Branching on symmetry in a 2-RDM bound: 8 electrons in 6 orbitals of azomethane with its C4–H10 bond stretched to 2.30 Å

Azomethane (C₂H₆N₂, SMILES C/N=N/C, with its heavy atoms numbered from the left), with its C4–H10 bond stretched from 1.09 to 2.30 Å. Bond lengths in Å: N2–N3 1.24. We keep 8 electrons in 6 atom-centred combinations of RHF/6-31G* orbitals, and freeze the other 24. They are 1 = sp(N3), 2 = sp(N2), 3 = p(N2), 4 = p(N3), 5 = sp(C4→H10), 6 = s(H10).

H = Σ h_pq E_pq + ½ Σ (pq|rs)(E_pq E_rs − δ_qr E_ps), where E_pq = a_p†a_q + b_p†b_q, and a and b annihilate up and down electrons. Our bounds are for this finite model, defined by these rounded integrals, with h_pq = h_qp, (pq|rs) = (qp|rs) = (rs|pq) and all others zero. All energies are in millihartree.
h11 = −3282, h22 = −3271, h33 = −3102, h44 = −3178, h55 = −2260, h66 = −1774, h12 = 107, h15 = 96, h16 = −11, h25 = −3, h26 = −8, h34 = −119, h56 = −55
(11|11) = 792, (11|22) = 289, (11|33) = 328, (11|44) = 645, (11|55) = 283, (11|66) = 155, (22|22) = 782, (22|33) = 644, (22|44) = 331, (22|55) = 235, (22|66) = 195, (33|33) = 718, (33|44) = 376, (33|55) = 231, (33|66) = 175, (44|44) = 715, (44|55) = 306, (44|66) = 170, (55|55) = 621, (55|66) = 276, (66|66) = 620
(12|12) = 3, (13|13) = 2, (14|14) = 80, (15|15) = 3, (23|23) = 80, (24|24) = 2, (34|34) = 7, (35|35) = 1, (45|45) = 2, (56|56) = 7
(11|12) = −3, (11|16) = −3, (11|26) = −3, (11|34) = −18, (11|56) = −8, (22|12) = −5, (22|25) = −2, (22|26) = −2, (22|34) = −18, (22|56) = 2, (33|12) = −10, (33|15) = 1, (33|25) = −3, (33|26) = −3, (33|34) = −12, (44|12) = −9, (44|15) = −4, (44|16) = −2, (44|25) = 1, (44|26) = −2, (44|34) = −12, (44|56) = −8, (55|12) = −1, (55|15) = 3, (55|16) = −3, (55|25) = −3, (55|34) = −2, (55|56) = −16, (66|12) = −1, (66|15) = 4, (66|16) = −9, (66|25) = 2, (66|26) = −3, (66|56) = −10
(12|15) = −1, (12|34) = −1, (13|14) = −8, (13|23) = −4, (13|45) = 1, (14|23) = 5, (14|24) = −3, (14|45) = −6, (14|46) = 2, (16|56) = 1, (23|24) = −7, (23|35) = −3, (23|45) = −1, (23|46) = 1, (26|56) = 1

We want a narrow window on the energy E of the lowest singlet. Does symmetry help more than further positivity conditions? The variational 2-RDM (two-electron reduced density matrix) lower bound, or bootstrap, is a semidefinite program. Its unknowns are the one- and two-body moments (expectation values), and it minimizes ⟨H⟩ under conditions that the true state meets. The moments that it finds, the minimizer, need not be those of any state. They can be taken real, and averaged over spin rotations and the changes of orbitals' signs that leave H unchanged. We start with the sum rules ⟨N⟩ = 8, ⟨E_pq N⟩ = 8⟨E_pq⟩ and ⟨S²⟩ = 0, and with ⟨O†O⟩ ≥ 0 for every O that removes two electrons (the P condition), adds two (Q) or moves one (G). Our plan from the start is to branch on a symmetry. In the first step we compare that with some cheap conditions, and then we set a target for the gap. At each later step we try further conditions, going on to larger ones, up to a limit, if none gains much. We shortlist them by their results, and from that list keep the cheapest that meets the target, or else the cheapest that gains at least nine tenths as much as the best.

For orbital 1, say, α1 = a1†a1, β1 = b1†b1, α1′ = 1 − α1, n1 = E11, m1 = 2 − n1, q1 = n1 − 1, S1 is its spin, and s1 projects on single occupation. A configuration lists the number of electrons in each orbital. The upper bound comes from a trial state, here the lowest singlet eigenvector, at −14040.894. Its main configurations, with their weights rounded down, are 221111 54.1%, 220211 12.2%, 222011 10.9%, 221102 6.5%, 221120 4.2%, 121121 2.7%. Numbers are computed in floating point unless they are called proved. Proved bounds are rounded outwards. Unproved energies and gains can be off by 1 in their last digit, as we round them so that they add up. Working uses the printed numbers, an expectation value given without working uses the unrounded moments, and a 0 may be a small number rounded.

Step 1. P, Q and G give −14042.220, which leaves a gap of 1.326. We show a few of the moments, rounded, in units of 10⁻⁴. We mostly pick ones that differ a lot from the trial state's, or that a test below depends on.
moment | meaning | trial state | minimizer
q5 | excess electrons in sp(C4→H10) | 86 | 104
q6 | excess electrons in s(H10) | 601 | 631
S3·S5 | spin correlation of p(N2) and sp(C4→H10) | −14 | −175
S3·S6 | spin correlation of p(N2) and s(H10) | 32 | 198
S4·S6 | spin correlation of p(N3) and s(H10) | −33 | −208
E51 | an electron from sp(N3) to sp(C4→H10) | −2453 | −2513
E41² | a pair from sp(N3) to p(N3) | −239 | −288
Against the trial state, the minimizer changes the terms of H that move no electrons by +0.18. Among the others, it saves most on moving an electron from sp(N3) to sp(C4→H10) (−1.04), then a pair from sp(N3) to p(N3) (−0.38).

To find the numbered tests, we scan thousands of simple inequalities at the minimizer, and pick a few that it breaks, favouring short ones with a large estimated gain.

(1) X = q5 + q6, the electrons in sp(C4→H10) and s(H10) less 2, takes integer values, so X² ≥ X.
⟨X⟩ = ⟨q5 + q6⟩ = 104 + 631 = 735
⟨X²⟩ = ⟨2 − s5 − s6 + 2 q5q6⟩ = 20000 − 8004 − 8161 + 2(−1559) = 717
⟨½X(X − 1)⟩ = ½(717) − ½(735) = −9, which is impossible. The trial state gives 4.4. Mixing in 9/13.4 ≈ 67% of the trial state would repair it, so alone it can close at most that much of the gap.

Erdahl's T1 condition is ⟨O†O + OO†⟩ ≥ 0 for any sum O of products of three annihilators. The three-body terms cancel. T2 is like T1, but for products of a creator followed by two annihilators. Braces limit O to some orbitals. Three sets in braces give the orbitals for each of O's three factors. Doublet or quartet limits O to that spin.
A condition's cost is its number of Lagrange multipliers: one for an equation or inequality, and r(r + 1)/2 for each spin block with r rows, which makes 2034 for P, Q and G. Its least eigenvalue is that of its matrix at the current minimizer, in the moments' units, with a row for each distinct product of operators. Its gain is the rise in the bound when we add it and solve again.
To search for good orbitals for a type of condition, we estimate the gains of many choices, solve with up to three of the most promising, and list the best. Other candidates may just take the orbitals of a numbered test. In all we solve with 12 conditions, and list 5.
condition | cost | least eigenvalue | gain
(1) alone | 1 | – | 0.120
T2 on {2,5} | 39 | −0.32 | 0.000
quartet T2 on {1,5,6} | 45 | −7.6 | 0.057
T2 on {1,5}†{6}{1,5,6} | 65 | −3.9 | 0.014
T1 on {1,5}{1,6}{2,5,6} | 130 | −17 | 0.282

Now consider symmetry. Every term of H changes the number of electrons in {3,4} by an even amount, so an eigenstate can be taken to have a definite parity there, which is that of the number of singly occupied orbitals.
{3,4} is even in the trial state, which requires −s3 + s4 = 0. The minimizer has ⟨−s3 + s4⟩ = −6957 + 6953 = −4, which shows that it mixes in the other parity.

We can ask that a few orbitals have a positive reduced density matrix, with only the electron numbers and spins that the other orbitals can complete. Its higher moments are new unknowns, shared with any other condition on those orbitals.
We can add the density matrix of such a set with both parities, or branch: solve once with only its even states and once with only its odd ones, and take the lower of the two bounds.
orbitals | both parities | even | odd | gain
{3,4} | −14042.220 | −14042.023 | −13775.749 | 0.197
As planned, we branch on {3,4}, which gains less than the best of the conditions above, even though we put a low cap on their cost. Adding all of T1 instead would gain 0.582 at a cost of 2695. The odd branch is already above the trial state, so only the even one needs more work, and its gap is 1.129. We set a target of 0.15. From now on, a density matrix keeps only the states that can occur in that branch.

Step 2. The unit is now 10⁻⁵.
moment | meaning | trial state | minimizer
m1q4 | holes in sp(N3) times excess electrons in p(N3) | 1215 | 1581
S3·S5 | spin correlation of p(N2) and sp(C4→H10) | −136 | −1486
S4·S6 | spin correlation of p(N3) and s(H10) | −326 | −1778
E51 | an electron from sp(N3) to sp(C4→H10) | −24532 | −25043
E65m5 | an electron from sp(C4→H10) to s(H10), times holes in sp(C4→H10) | 38353 | 38123

The negative eigenvalues of the whole T1 matrix, over spin orbitals, add up to −1280 in those units, with most weight on products of the orbitals 155 (13%), 556 (11%), 566 (10%) and 344 (9%). Those of T2 add up to −13605, led by 1†15 (3%), 6†15 (3%), 6†56 (3%) and 5†56 (2%).

(2) This tests the amplitude for moving an electron from sp(C4→H10) to s(H10) with the T1 operators u = a5a6b6, v = a5b5a6 and w = a2a6b6, writing (u,v) for ⟨u†v + vu†⟩.
(u,u) = ⟨α5α6β6 + α5′α6′β6′⟩ = ⟨1 − α5 − α6 − β6 + α5α6 + α5β6 + α6β6⟩ = 1397
(v,v) = ⟨α5β5α6 + α5′β5′α6′⟩ = ⟨1 − α5 − β5 − α6 + α5β5 + α5α6 + β5α6⟩ = 2184
(w,w) = ⟨α2α6β6 + α2′α6′β6′⟩ = ⟨α2′ − α2′α6 − α2′β6 + α6β6⟩ = 12086
(u,v) = ⟨b6†b5 − b6†b5α5 − b6†b5α6⟩ = −1820
(u,w) = ⟨−a5†a2 + a5†a2α6 + a5†a2β6⟩ = −1399
(v,w) = ⟨−a5†b5†b6a2⟩ = 818
For O = 13u + 10v + w, (O,O) = 169(1397) + 100(2184) + 12086 + 260(−1820) + 26(−1399) + 20(818) = −26635, which is impossible. The trial state gives 13516. So alone it can close at most 26635/40151 ≈ 66% of the gap.

(3) X = β3 + β4 − α1′ − β2′ takes integer values, so X(X − 1) ≥ 0.
⟨½X(X − 1)⟩ = ⟨α1′ + β2′ + α1′β2′ − α1′β3 − α1′β4 − β2′β3 − β2′β4 + β3β4⟩ = 3503 + 460 + 34 − 1449 − 2248 − 348 − 286 + 297 = −37, which is impossible. The trial state gives 14. So alone it can close at most 37/51 ≈ 73% of the gap.

T2′ extends T2 by letting each of its two squares add its own single annihilators, on any of the same orbitals, to O. A density matrix has a row for each allowed state. Higher moments are chosen to make the least eigenvalue as large as possible, even where kept conditions share them.
We solve with 11 conditions, and list 7.
condition | cost | least eigenvalue | gain
(2) alone | 1 | – | 0.135
(3) alone | 1 | – | 0.046
T2′ on {1,5} | 81 | −3.8 | 0.000
density matrix of {2,5,6} | 91 | −10 | 0.202
density matrix of {1,5,6} | 91 | −17 | 0.310
T1 on {1,5}{1,6}{2,5,6} | 130 | −149 | 0.253
doublet T2 on {1,5,6} | 378 | −101 | 0.090
We keep the density matrix of {1,5,6}, and the gap falls to 0.819.

Step 3. The unit is now 10⁻⁴.
moment | meaning | trial state | minimizer
S3·S6 | spin correlation of p(N2) and s(H10) | 32 | 125
S4·S6 | spin correlation of p(N3) and s(H10) | −33 | −131
E51 | an electron from sp(N3) to sp(C4→H10) | −2453 | −2497
E43m3 | an electron from p(N2) to p(N3), times holes in p(N2) | 4790 | 4786
E32E42 | electrons from sp(N2) to p(N2) and from sp(N2) to p(N3) | 447 | 484

The negative eigenvalues of T1 add up to −93, led by 566 (11%), 334 (10%), 344 (10%) and 556 (8%). Those of T2 add up to −1030, led by 2†14 (3%), 1†23 (3%), 2†13 (3%) and 1†24 (3%).

(4) This tests the amplitude for moving two electrons from sp(N2) to p(N2) and p(N3) with the T1 operators u = a3a4b4, v = a3b3a4, w = a1b1a4 and x = a2b2a4.
(u,u) = ⟨α3α4β4 + α3′α4′β4′⟩ = ⟨1 − α3 − α4 − β4 + α3α4 + α3β4 + α4β4⟩ = 23
(v,v) = ⟨α3β3α4 + α3′β3′α4′⟩ = ⟨1 − α3 − β3 − α4 + α3β3 + α3α4 + β3α4⟩ = 23
(w,w) = ⟨α1β1α4 + α1′β1′α4′⟩ = ⟨α4 + α1′β1′ − α1′α4 − β1′α4⟩ = 4759
(x,x) = ⟨α2β2α4 + α2′β2′α4′⟩ = ⟨α4 + α2′β2′ − α2′α4 − β2′α4⟩ = 5124
(u,v) = ⟨b4†b3 − b4†b3α3 − b4†b3α4⟩ = 0
(u,w) = ⟨−a3†b4†b1a1⟩ = −191
(u,x) = ⟨−a3†b4†b2a2⟩ = −242
(v,w) = ⟨a3†b3†b1a1⟩ = −129
(v,x) = ⟨a3†b3†b2a2⟩ = −169
(w,x) = ⟨a2†b2†b1a1⟩ = 13
For O = 16u + 11v + w + x, (O,O) = 256(23) + 121(23) + 4759 + 5124 + 352(0) + 32(−191) + 32(−242) + 22(−129) + 22(−169) + 2(13) = −1832, which is impossible. The trial state gives 196.

A triangle inequality says that the probabilities of an occupation pattern on three spin orbitals and of its opposite have a nonnegative sum.
We solve with 22 conditions, and list 10.
condition | cost | least eigenvalue | gain
(4) with any coefficients | 10 | −4.8 | 0.076
T2′ on {2,6} | 81 | −0.19 | 0.000
T1 on {4}{1,2,3}{1,2,3,4} | 84 | −4.9 | 0.079
density matrix of {1,2,5} | 91 | −0.68 | 0.170
T1 on {1,6}{2,5,6}{2,5,6} | 130 | −1.8 | 0.019
density matrix of {1,2,5,6} | 287 | −1.0 | 0.269
doublet T2 on {1,5,6}†{1,5}{3,4} | 300 | −2.1 | 0.020
all triangle inequalities | 440 | 2.6 | 0.000
T2 on {1,2}†{2,5,6}{1,2,5,6} | 543 | −4.9 | 0.138
T1 on {1,2,3,4,5} | 875 | −5.2 | 0.097
We keep the density matrix of {1,2,5,6}, and the gap falls to 0.550.

Step 4.
moment | meaning | trial state | minimizer
S3·S5 | spin correlation of p(N2) and sp(C4→H10) | −14 | −98
S3·S6 | spin correlation of p(N2) and s(H10) | 32 | 124
S4·S5 | spin correlation of p(N3) and sp(C4→H10) | 13 | 98
E51 | an electron from sp(N3) to sp(C4→H10) | −2453 | −2483
E61 | an electron from sp(N3) to s(H10) | 2046 | 2069
Against the trial state, the minimizer changes the terms of H that move no electrons by −0.14. Among the others, it saves most on moving an electron from sp(N3) to sp(C4→H10) (−0.52).

The negative eigenvalues of T2 add up to −712, led by 3†34 (4%), 4†34 (4%), 6†35 (3%) and 5†46 (3%).

We solve with 8 conditions, and list 5.
condition | cost | least eigenvalue | gain
density matrix of {1,2,5} | 91 | 0 | 0.000
density matrices of {1,3,4}, {3,4,5}, {3,4,6} and {4,5,6} | 179 | −1.7 | 0.101
density matrix of {1,4,5,6} | 360 | −0.75 | 0.311
all triangle inequalities | 440 | 0.31 | 0.000
T2′ on {1,3,4} | 606 | −2.6 | 0.022
The last addition has cut the gain of the density matrix of {1,2,5} from 0.170 to 0.000. We keep the density matrix of {1,4,5,6}, and the gap falls to 0.239.

Step 5. The unit is now 10⁻⁵.
moment | meaning | trial state | minimizer
q3 | excess electrons in p(N2) | −2733 | −2653
q4 | excess electrons in p(N3) | 3248 | 3170
q4q6 | excess electrons in p(N3) times excess electrons in s(H10) | 1333 | 1458
E51 | an electron from sp(N3) to sp(C4→H10) | −24532 | −24645
E61 | an electron from sp(N3) to s(H10) | 20462 | 20554

The negative eigenvalues of T1 add up to −365, led by 566 (13%), 556 (12%), 355 (10%) and 466 (9%). Those of T2 add up to −3996, led by 3†34 (4%), 3†44 (4%), 6†35 (4%) and 4†34 (4%).

We solve with 20 conditions, and list 11.
condition | cost | least eigenvalue | gain
doublet T2 on {3,4}†{1,6}{3,4} | 136 | −9.8 | 0.002
density matrices of {1,3,4}, {3,4,5}, {3,4,6} and {4,5,6} | 179 | −21 | 0.049
density matrices of {1,2,3}, {1,2,4}, {1,3,4} and {1,3,5} | 273 | −3.4 | 0.028
all triangle inequalities | 440 | 9.9 | 0.000
doublet T1 on {3,4,5}{1,3,5,6}{1,4,5,6} | 741 | −43 | 0.006
T1 on {3,4,5}{1,3,4,6}{1,4,5,6} | 796 | −43 | 0.006
T1 on {1,3,4,5,6} | 875 | −46 | 0.006
T2 on {1,3,4,5,6}†{3,4}{1,3,4,5} | 2155 | −55 | 0.017
all of T1 | 2695 | −58 | 0.017
T2′ on {1,3,4,5} | 2928 | −44 | 0.045
T2′ on {1,3,4,5,6}†{3,4}{1,3,4,5,6} | 4725 | −219 | 0.115
We keep T2′ on {1,3,4,5,6}†{3,4}{1,3,4,5,6}, and the gap falls to 0.124.

That meets the target. Without branching, the same additions and the density matrix of {3,4} with both parities would leave 0.155. For comparison, the even branch would leave 0.709 with all of T1 at a cost of 2695, or 0.043 with all of T2′ at a cost of 30201.

For the conditions that we kept, the Lagrange multipliers write H as a constant plus terms with nonnegative expectation values (a sum-of-squares certificate, too long to print). Rounding them and the trial state, checking in exact arithmetic and rounding the result outwards proves that the odd branch is at least −13775.749, and that −14041.019 ≤ E ≤ −14040.894.
Evaluating the certificate in the trial state shows where the remaining gap is, rounded so as to add up: 0.020 in Q, 0.046 in G, 0.006 in the density matrix of {1,2,5,6}, 0.009 in the density matrix of {1,4,5,6} and 0.043 in T2′ on {1,3,4,5,6}†{3,4}{1,3,4,5,6}. The other conditions have under 0.001 each.